Lower bounds from smaller clusters, for p p K⁻ K⁻ π⁻

Five point charges move in continuous three-dimensional space, with H = Σ pᵢ²/2mᵢ + Σᵢ<ⱼ qᵢqⱼ/rᵢⱼ and ħ = 1. Particles 1 to 5 are p, p, K⁻, K⁻, π⁻, with charges +1, +1, −1, −1, −1 and masses 8.88, 8.88, 4.672, 4.672, 1.321 in muon masses, so that energies are in muonic hartree. Only Coulomb forces act, and nothing decays. E is the bottom of the spectrum, at zero total momentum, with identical particles symmetric in space. Labels such as 13 name groups of particles. Bound E by splitting H.

Bounds are rounded outwards (lower ones down, upper ones up). Gaps, and percentages of them, come from the printed numbers.

If H is split into pieces, E is at least the sum of their ground energies. An attraction −g/r with kinetic energy νk²/2, where the momentum k is conjugate to the separation, has the ground energy −g²/(2ν). An isolated pair has ν = 1/mᵢ + 1/mⱼ:
attracting pairs | g | ν | energy alone
13, 14, 23, 24 | 1 | 1/8.88 + 1/4.672 | −1.531
15, 25 | 1 | 1/8.88 + 1/1.321 | −0.5750

Drop the repulsions (12, 34, 35, 45) and divide each particle's kinetic energy equally among its attractions. Rounded down, the pairs get ν₁₃ = ν₁₄ = ν₂₃ = ν₂₄ = 0.1445; ν₁₅ = ν₂₅ = 0.4160, so E ≥ −½[4 × 1/0.1445 + 2 × 1/0.4160] ≥ −16.245. Better, particle 1 gives 0.5 to 13 and 0.5 to 14; 2 gives 0.5 to 23 and 0.5 to 24; 3 gives 0.5 to 13 and 0.5 to 23; 4 gives 0.5 to 14 and 0.5 to 24; 5 gives 0.5 to 15 and 0.5 to 25. Then ν₁₃ = ν₁₄ = ν₂₃ = ν₂₄ = 0.1633; ν₁₅ = ν₂₅ = 0.3785, and E ≥ −½[4 × 1/0.1633 + 2 × 1/0.3785] ≥ −14.890.

At zero total momentum p₁ can be eliminated, and any combination Σcₙpₙ with cⱼ − cᵢ = 1 (and c₁ = 0) is conjugate to the separation of i and j. A semidefinite program picks
k₁₃ = 0.479p₂ + p₃ + 0.319p₄ + 0.332p₅, ν₁₃ = 0.23
k₁₄ = 0.479p₂ + 0.319p₃ + p₄ + 0.332p₅, ν₁₄ = 0.23
k₁₅ = 0.122p₂ + 0.085p₃ + 0.085p₄ + p₅, ν₁₅ = 0.456
k₂₃ = −0.479p₂ + 0.521p₃ − 0.16p₄ − 0.147p₅, ν₂₃ = 0.23
k₂₄ = −0.479p₂ − 0.16p₃ + 0.521p₄ − 0.147p₅, ν₂₄ = 0.23
k₂₅ = −0.122p₂ − 0.037p₃ − 0.037p₄ + 0.878p₅, ν₂₅ = 0.456
To three decimals, Σνk² is 0.225p₂² + 0.326p₃² + 0.326p₄² + 0.868p₅² + 0.225p₂·p₃ + 0.225p₂·p₄ + 0.225p₂·p₅ + 0.225p₃·p₄ + 0.225p₃·p₅ + 0.225p₄·p₅, and twice the kinetic energy is 0.225p₂² + 0.327p₃² + 0.327p₄² + 0.87p₅² + 0.225p₂·p₃ + 0.225p₂·p₄ + 0.225p₂·p₅ + 0.225p₃·p₄ + 0.225p₃·p₅ + 0.225p₄·p₅. Unrounded, the latter minus the former is positive semidefinite. So E ≥ −½[4 × 1/0.23 + 2 × 1/0.456] ≥ −10.889.

A triple can also keep part of a repulsion. Each takes a positive part of the kinetic form, which fixes its three ν (rounded here, with their shares of the isolated values; the rest of each is spent in triples that lack that pair). Its energy is at least inf (hφ)/φ for its Hamiltonian h and any φ > 0 (Barta). Here log φ is a polynomial of 255 terms in compactified distances, and Bernstein expansions verify the infimum. With optimized shares:
134 (and likewise 234): potential −0.41/r₁₃ − 0.41/r₁₄ + 0.5/r₃₄, with ν₁₃ = 0.1172 (36%), ν₁₄ = 0.1172 (36%), ν₃₄ = 0.0003 (0.070%). Its pair 13 alone would have −0.7172, and the triple is above −0.7229.
135 (and likewise 145, 235, 245): potential −0.22/r₁₃ − 0.465/r₁₅ + 0.5/r₃₅, with ν₁₃ = 0.05759 (18%), ν₁₅ = 0.25727 (30%), ν₃₅ = 0.07142 (7.4%). Its pair 13 alone would have −0.4202, and the triple is above −0.4230.
123 (and likewise 124): potential −0.37/r₁₃ − 0.37/r₂₃ + 0.455/r₁₂, with ν₁₃ = 0.1226 (38%), ν₂₃ = 0.1226 (38%), ν₁₂ < 0.0001. Its pair 13 alone would have −0.5583, and the triple is above −0.5622.
125: potential −0.07/r₁₅ − 0.07/r₂₅ + 0.09/r₁₂, with ν₁₅ = 0.05080 (5.8%), ν₂₅ = 0.05080 (5.8%), ν₁₂ < 0.00001. Its pair 15 alone would have −0.0482, and the triple is above −0.0484.
So E ≥ −2 × 0.7229 − 4 × 0.4230 − 2 × 0.5622 − 0.0484 ≥ −4.311.

From above, the separately calculated fragments 1234 + 5 give E ≤ −3.172, which 300 correlated Gaussians don't improve. Relative to that energy:
pieces | E ≥ | gap | seconds
pairs, equal shares | −16.245 | 412% | –
pairs, tuned shares | −14.890 | 369% | –
pairs, mixed momenta | −10.889 | 243% | 0.04
triples | −4.311 | 36% | 100
Thus −4.311 ≤ E ≤ −3.172, from the row for triples. Triples close 85% of the gap that pairs leave.

The rest is uncertified. The triples' own trial energies add up to −4.280, so up to about 2.7% of their gap comes from bounding them, and the rest from the splitting. With the repulsions dropped, the best triples would give about −10.5. The last column is the loss, relative to |E|, of the best splitting without that triple and its copies.
triple | loss without it
134 (×2) | 37%
135 (×4) | 38%
123 (×2) | 49%
125 | under 0.5%